An exciton moving across a magnetic field

An electron and a hole with mass ratio m_h/m_e = 1 have pseudomomentum K = 0.2 across a field B = 0.2, which puts their guiding centres K/B = 1 apart. In units with reduced mass and Coulomb coupling 1, their relative motion has H = ½p² + 0.005(x − 1)² + 0.005y² − 1/r. Enclose E, the lowest level with even parity under y → −y and even parity under z → −z, in the 3D continuum.

Bounds, including intermediate ones, are rounded outwards (lower ones down, upper ones up), and each ε up to which W ≥ 0 is proved is rounded down. Gaps and percentages come from the printed numbers.

Expanded, H = H₀ − 1/r with H₀ = ½p² + 0.005ρ² − 0.01x + 0.005, where ρ² = x² + y². Its normal modes have Ω = 0.1 along x; Ω = 0.1 along y, and motion along z is free. So its spectrum in the sector starts at E₀ = 0.1.

Dropping the harmonic terms leaves the Coulomb level n = 1, so E ≥ −1/2. Giving 0.495p² to the attraction puts its level n = 1 at −0.5/0.99. Then H₀ − 0.495p² starts at 0.1·√0.01 ≥ 0.0100. Together, E ≥ −0.4951. From above, the trial function e^(−λr) with nℓ, abs(m) = 1s, 0 has ⟨H⟩ = 0.5λ² − λ + 0.005 + 0.01/λ², and λ = 1 gives E ≤ −0.485.

To prove E ≥ ε, show that H − ε has no negative eigenvalue. For a share t of the kinetic energy, write H − ε = [t(p² + λ²)/2 − 1/r] + W. The bracket is diagonal in the Sturmians, which are Coulomb functions with the common exponent λ and ⟨1/r⟩ = 1. Its entries are tλn − 1, with n = radial nodes + ℓ + 1, so only the first few are negative. If W ≥ 0, then W ≥ WP(PWP)⁻¹PW for any projector P (Aronszajn), and with P on a few Sturmians that leaves a finite matrix. For one function φ, with w = ⟨s, Wφ⟩ on each Sturmian s, the determinant changes sign, so that one negative eigenvalue is lifted, if ⟨φ, Wφ⟩ + Σw²/(tλn − 1) < 0. Sturmians left out of a table have w = 0.

Take t = 0.99, λ = 1 and ε = −0.4857. Then H₀ − 0.495p² starts at 0.1·√0.01 ≥ 0.010000. That is at least ε + tλ²/2 = 0.0093, so W ≥ 0. For the single Sturmian φ with nℓ, abs(m) = 1s, 0,
  Wφ = [0.01/r − 0.0093 + 0.005ρ² − 0.01x]φ.
The table has each operator's element between s and φ at λ = 1. By scaling, w is their sum with the weights −0.0093, 0.005 and −0.01, plus 0.01 for s = φ.
s (nℓ, abs(m)) | overlap | ρ² | x | w | tλn − 1 | w²/(tλn − 1)
1s, 0 | 1 | 2 | 0 | 0.01070 | −0.01 | −0.01145
2s, 0 | −√2/2 | −3√2 | 0 | −0.01464 | 0.98 | 2.187e-4
2p, 1 | 0 | 0 | −√2 | 0.01414 | 0.98 | 2.040e-4
3s, 0 | 0 | 2√3 | 0 | 0.01732 | 1.97 | 1.523e-4
3p, 1 | 0 | 0 | √2/2 | −0.007071 | 1.97 | 2.5e-5
3d, 0 | 0 | −√6 | 0 | −0.01225 | 1.97 | 7.6e-5
4s, 0 | 0 | −1 | 0 | −0.005000 | 2.96 | 8.4e-6
4d, 0 | 0 | 1 | 0 | 0.005000 | 2.96 | 8.4e-6
The last column and ⟨φ, Wφ⟩ = 0.01070 add up to −5.7e-5 < 0. That lifts the bracket's only negative entry, so E ≥ −0.4857.

Now P takes all Sturmians with n ≤ N. The upper bound is Rayleigh–Ritz's in the same shells, with its own λ, and both are checked in interval arithmetic.
N | functions | λ | t | lower | upper | gap/binding | seconds, given λ
1 | 1 | 1 | 0.99 | −0.485651 | −0.48500 | 0.0011 | 0.01
2 | 3 | 1 | 0.99 | −0.485587 | −0.485504 | 1.4e-4 | 0.01
3 | 7 | 1 | 0.99 | −0.48557215 | −0.4855654 | 1.2e-5 | 0.01
5 | 22 | 1 | 0.99 | −0.485571812 | −0.485571776 | 6.1e-8 | 0.02
The binding energy obeys 0.585571776 ≤ E₀ − E ≤ 0.585571812, and relative gaps use its lower end. The earlier lower bounds fall short of the best upper one by 2.5% (free atom), 1.6% (shared kinetic energy) and 0.022% (one-function projection).

Perturbation theory from −1/2 adds 0.015 at first order, and −3.5833e-4 (ℓ = 0), −0.000225 (ℓ = 1) and −8.3333e-5 (ℓ = 2) at second order. Its total, −0.4856667, is below the best lower bound by 0.016% of the binding energy.

At N = 3 and λ = 1, a small t leaves more Sturmians with tλn < 1, and a large t makes W ≥ 0 fail sooner:
t | 1/(tλ) | W ≥ 0 is proved up to ε = | lower
0.1 | 10.0 | 0.0448 | none found
0.2 | 5.00 | −0.0106 | none found
0.5 | 2.00 | −0.1793 | −0.485586
0.99 | 1.01 | −0.4850 | −0.48557215
0.994 | 1.01 | −0.48926 | −0.48926

The best Ritz function's moments (uncertified), with the first trial's in brackets, are ⟨1/r⟩ ≈ 1.02 (1.00), ⟨x²⟩ ≈ 0.933 (1.00), ⟨y²⟩ ≈ 0.930 (1.00), ⟨z²⟩ ≈ 0.969 (1.00) and ⟨x⟩ ≈ 0.0381 (0). The weights of ℓ = 0, 1 and 2 are 0.99949, 4.1e-4 and 9.8e-5.

Varying K/B, which leaves E₀ the same:
K/B | binding at least | at most
0.1 | 0.59032 | 0.59034
0.6 | 0.58864 | 0.58866
1 | 0.58557 | 0.58558
1.3 | 0.58224 | 0.58226

The sector's lowest level of H + gx is concave in g, and its slope is the mean ⟨x⟩. So the chords between lower bounds at ±g and E ≤ −0.485571776 enclose that mean.
g | lower at g | lower at −g | mean ≥ | ≤
0.003 | −0.485474723 | −0.485703382 | 0.032 | 0.044
0.0003 | −0.485560554 | −0.485583414 | 0.0374 | 0.0388
0.00003 | −0.485570670 | −0.485572956 | 0.0368 | 0.0394
The exciton's velocity is dE/dK = 0.05·(1 − ⟨x⟩), so 0.048060 ≤ dE/dK ≤ 0.048130, against 0.05 without the field.